Building the Kantorovich potential of three electrons on 10 sites of a square lattice

A finite lattice model has three electrons, at most two per site. The sites are A (0,0), B (1,0), C (2,0), D (3,0), E (1,1), F (2,1), G (1,2), H (2,2), J (0,3), K (1,3):

  A B C D
    E F
    G H
  J K

The Coulomb pair energy 120/r is rounded to w = 120, 85, 60, 54, 42, 40, 38, 33, 28 at squared distances r² = 1, 2, 4, 5, 8, 9, 10, 13, 18. A pair on one site has w = 240. The mean occupations are ρ = A 0.15, B 0.2, C 0.15, D 0.1, E 0.35, F 0.25, G 0.85, H 0.35, J 0.25, K 0.35. A plan is a mixture of configurations (lists of occupied sites) with these means, and V is the least mean repulsion of any plan. No quantum state with these occupations has less.

The pair energies are
    A   B   C   D   E   F   G   H   J   K
A 240 120  60  40  85  54  54  42  40  38
B     240 120  60 120  85  60  54  38  40
C         240 120  85 120  54  60  33  38
D             240  54  85  42  54  28  33
E                 240 120 120  85  54  60
F                     240  85 120  42  54
G                         240 120  85 120
H                             240  54  85
J                                 240 120
K                                     240

Given any potential u on the sites, call a configuration's repulsion minus its sum of u its net energy. If c is the lowest of the 210 net energies, averaging gives V ≥ c + Σ u_i ρ_i. Start from the potential of ρ less the one unit of charge nearest the site (its own first), rounded: u = A 93, B 108, C 102, D 82, E 173, F 147, G 183, H 159, J 108, K 141. The lowest is DEK, with c = 147 − 82 − 173 − 141 = −249, so V ≥ −249 + 443.9 = 194.9.

If every lowest configuration has at most k electrons in a set S, but ρ(S) > k, raising u on S by δ gains δ(ρ(S) − k), until a fuller configuration ties. Each step scans many sets for an S with a large gain. It lists the configurations that are lowest, then one that ties with them soonest and its present net energy. A site written twice counts double, and is raised by 2δ.
1. S = BCG has ρ = 1.2 but gets none from DEK. CGJ has 2 there, at 172 − 102 − 183 − 108 = −221, so δ = 28/2 = 14. Now u = (93, 122, 116, 82, 173, 147, 197, 159, 108, 141), c = −249, V ≥ 211.7.
2. S = FGHK has ρ = 1.8 but gets 1 from CGJ, DEK. AFG has 2 there, at 193 − 93 − 147 − 197 = −244, so δ = 5. Now u = (93, 122, 116, 82, 173, 152, 202, 164, 108, 146), c = −254, V ≥ 215.7.
3. S = EG has ρ = 1.2 but gets 1 from AFG, BGH, CGJ, DEK. DEG has 2 there, at 216 − 82 − 173 − 202 = −241, so δ = 13. Now u = (93, 122, 116, 82, 186, 152, 215, 164, 108, 146), c = −267, V ≥ 218.3.
4. S = BEFGJK has ρ = 2.25 but gets 2 from AFG, BGH, CGJ, DEG, DEK. BGK has 3 there, at 220 − 122 − 215 − 146 = −263, so δ = 4. Now u = (93, 126, 116, 82, 190, 156, 219, 164, 112, 150), c = −275, V ≥ 219.3.
5. S = ADGHJK has ρ = 2.05 but gets 2 from AFG, BGH, BGK, CGJ, DEG, DEK, FGJ. AGH has 3 there, at 216 − 93 − 219 − 164 = −260, so δ = 15. Now u = (108, 126, 116, 97, 190, 156, 234, 179, 127, 165), c = −305, V ≥ 220.05.
6. S = CEFGHK has ρ = 2.3 but gets 2 from AFG, AGH, BGH, BGK, CGJ, DEG, DEK, FGJ. EHK has 3 there, at 230 − 190 − 179 − 165 = −304, so δ = 1. Now u = (108, 126, 117, 97, 191, 157, 235, 180, 127, 166), c = −307, V ≥ 220.35.
7. S = CDFGHK has ρ = 2.05 but gets 2 from AFG, AGH, BGH, BGK, CGJ, DEG, DEK, EHK, FGJ. CGK has 3 there, at 212 − 117 − 235 − 166 = −306, so δ = 1. Now u = (108, 126, 118, 98, 191, 158, 236, 181, 127, 167), c = −309, V ≥ 220.4.
8. S = ABCEEFGGHJK has ρ = 4.1 but gets at most 4 from AFG, AGH, BGH, BGK, CGJ, CGK, DEG, DEK, EHK, FGJ. EGJ has 5 there, at 259 − 191 − 236 − 127 = −295, so δ = 14. Now u = (122, 140, 132, 98, 219, 172, 264, 195, 141, 181), c = −365, V ≥ 221.8.

The lowest configurations can now be mixed into ρ, and such a plan attains the bound:
probability | configuration | repulsion | sum of u
0.15 | BGH | 60 + 54 + 120 = 234 | 599
0.15 | CGK | 54 + 38 + 120 = 212 | 577
0.15 | EHK | 85 + 60 + 85 = 230 | 595
0.15 | FGJ | 85 + 42 + 85 = 212 | 577
0.1 | AFG | 54 + 54 + 85 = 193 | 558
0.1 | DEG | 54 + 42 + 120 = 216 | 581
0.1 | EGJ | 120 + 54 + 85 = 259 | 624
0.05 | AGH | 54 + 42 + 120 = 216 | 581
0.05 | BGK | 60 + 40 + 120 = 220 | 585
Hence V = 0.15·234 + 0.15·212 + 0.15·230 + 0.15·212 + 0.1·193 + 0.1·216 + 0.1·259 + 0.05·216 + 0.05·220 = 221.8, which is 251.21 below the mean field, ½Σ_ij w_ij ρ_i ρ_j ≈ 473.01. Relative to that 251.21, the gap was 11% initially, 2.4% after step 2, 1.0% after step 4, 0.58% after step 6 and 0.56% after step 7.

An error in the potential leaves the bound valid, at this price:
change | a lowest configuration | change in c | change in Σ u_i ρ_i | loss
u_G + 5 | AFG | −5 | 4.25 | 0.75
u_G − 5 | EHK | 0 | −4.25 | 4.25
u_H + 5 | AGH | −5 | 1.75 | 3.25
u_H − 5 | AFG | 0 | −1.75 | 1.75
u_F + 5 | AFG | −5 | 1.25 | 3.75
u_F − 5 | AGH | 0 | −1.25 | 1.25
u_B + 5 | BGH | −5 | 1 | 4
u_B − 5 | AFG | 0 | −1 | 1